The order of the low levels of CB⁹⁺ at R = 1.25 bohr

Two electrons move in the continuum around fixed nuclei: C and B are a distance R apart, where R = 1.25. In atomic units Ĥ = h₁ + h₂ + 1/r₁₂, with h = −∇²/2 − 6/r_C − 5/r_B. Energies omit the nuclear repulsion, 30/1.25 = 24. The point group is C∞v, of whose rotations about the z axis only multiples of 45° are used to sort the states. Levels are numbered 1¹Σ⁺, 2¹Σ⁺, … in each sector. How much of their order can be proved?

Bounds are rounded outwards (lower ones down, upper ones up). Gaps come from the printed numbers.

The states of h below −2.73 are counted by the eigenvalues above 1 of its Birman–Schwinger kernel. Expanding that in 1300 Sturmians, with a bound on the rest, shows that eigenvalue number 32 is at most 0.976, so there are only 31: 11×σ + 6×π + 3×δ + φ. Gaussian orbitals |i⟩ approximate those, and 4×σ + 2×π more allow for correlation. Bounds on their residuals prove h ≥ Σ eᵢ|i⟩⟨i| − 2.73(1 − P), where P projects on all 39. These are the main ones used below, with their radius about the centre of charge, their mean inverse distance from each kind of centre (which shows where they sit) and their e:

orbital | √⟨r²⟩ | ⟨1/r_C⟩ | ⟨1/r_B⟩ | e
1σ | 0.627 | 5.98 | 0.81 | −22.026
2σ | 0.740 | 0.84 | 4.96 | −17.359
3σ | 0.703 | 1.64 | 1.52 | −9.390
1π | 0.907 | 1.40 | 0.99 | −8.545
4σ | 1.3 | 1.56 | 0.64 | −7.416
2π | 1.1 | 1.05 | 1.23 | −6.739
5σ | 1.4 | 0.68 | 1.35 | −6.422

Without repulsion a configuration has its bare energy, the sum of its e. A state with an electron outside P is only known to lie above −22.026 − 2.73 = −24.756, a ceiling on every bound from these orbitals. Bazley's projection restores part of the repulsion: by Cauchy–Schwarz, 1/r₁₂ is at least the operator that is (Q r₁₂ Q)⁻¹ on a set Q of configurations and 0 elsewhere, so that replacement lowers every level. Here Q holds all 1521 products, and the true Ĥ in the same space gives upper bounds (20 s). Each gap is relative to the level's distance below the one-electron ion at −22.022.

level | leading configuration (uncertified) | its bare energy | lower | upper | gap
1¹Σ⁺ | (1σ)² 98% | −22.026 − 22.026 = −44.052 | −40.838 | −40.461 | 2.0%
1³Σ⁺ | 1σ 2σ over 99% | −22.026 − 17.359 = −39.385 | −38.561 | −38.543 | 0.11%
2¹Σ⁺ | 1σ 2σ 99% | −22.026 − 17.359 = −39.385 | −38.540 | −38.514 | 0.16%
3¹Σ⁺ | (2σ)² 98% | −17.359 − 17.359 = −34.718 | −32.034 | −31.750 | 2.9%
2³Σ⁺ | 1σ 3σ 99% | −22.026 − 9.390 = −31.416 | −30.141 | −30.105 | 0.45%
4¹Σ⁺ | 1σ 3σ 98% | −22.026 − 9.390 = −31.416 | −29.960 | −29.850 | 1.4%
1³Π | 1σ 1π 96% | −22.026 − 8.545 = −30.571 | −29.403 | −29.369 | 0.46%
1¹Π | 1σ 1π 93% | −22.026 − 8.545 = −30.571 | −29.335 | −29.276 | 0.81%
3³Σ⁺ | 1σ 4σ 90% | −22.026 − 7.416 = −29.442 | −28.286 | −28.252 | 0.55%
5¹Σ⁺ | 1σ 4σ 73% | −22.026 − 7.416 = −29.442 | −28.188 | −28.120 | 1.1%
2³Π | 1σ 2π 95% | −22.026 − 6.739 = −28.765 | −27.804 | −27.755 | 0.85%
4³Σ⁺ | 1σ 5σ 90% | −22.026 − 6.422 = −28.448 | −27.786 | −27.765 | 0.37%

The same calculation puts every other level at −27.738 or above, so exactly 5·1 + 1·2 + 4·3 + 2·6 = 31 states lie lower, counting each level's spin and spatial degeneracy. The proved order is 1¹Σ⁺ < 1³Σ⁺ < 2¹Σ⁺ < 3¹Σ⁺ < 2³Σ⁺ < 4¹Σ⁺ < 1³Π < 1¹Π < 3³Σ⁺ < 5¹Σ⁺ < {2³Π, 4³Σ⁺}, with overlapping enclosures in braces.

Separate Temple–Lehmann bounds with correlated Gaussians narrow 1¹Σ⁺ to [−40.479054, −40.478651], 1³Σ⁺ to [−38.5455591, −38.5455303] and 1³Π to [−29.37780, −29.37368].

Where one configuration makes up at least half of both a triplet and a singlet of the same symmetry, the best of these enclosures test Hund's rule. The means are those of the pure configuration in each spin:

configuration | levels | ⟨r₁₂⟩ | ⟨1/r₁₂⟩ | singlet − triplet | lower level
1σ 2σ | 1³Σ⁺, 2¹Σ⁺ | 1.27, 1.26 | 0.829, 0.848 | [0.0055303, 0.0315591] | triplet
1σ 3σ | 2³Σ⁺, 4¹Σ⁺ | 0.890, 0.848 | 1.34, 1.64 | [0.145, 0.291] | triplet
1σ 1π | 1³Π, 1¹Π | 0.947, 0.909 | 1.28, 1.45 | [0.03868, 0.10180] | triplet
1σ 4σ | 3³Σ⁺, 5¹Σ⁺ | 0.957, 0.930 | 1.26, 1.51 | [0.064, 0.166] | triplet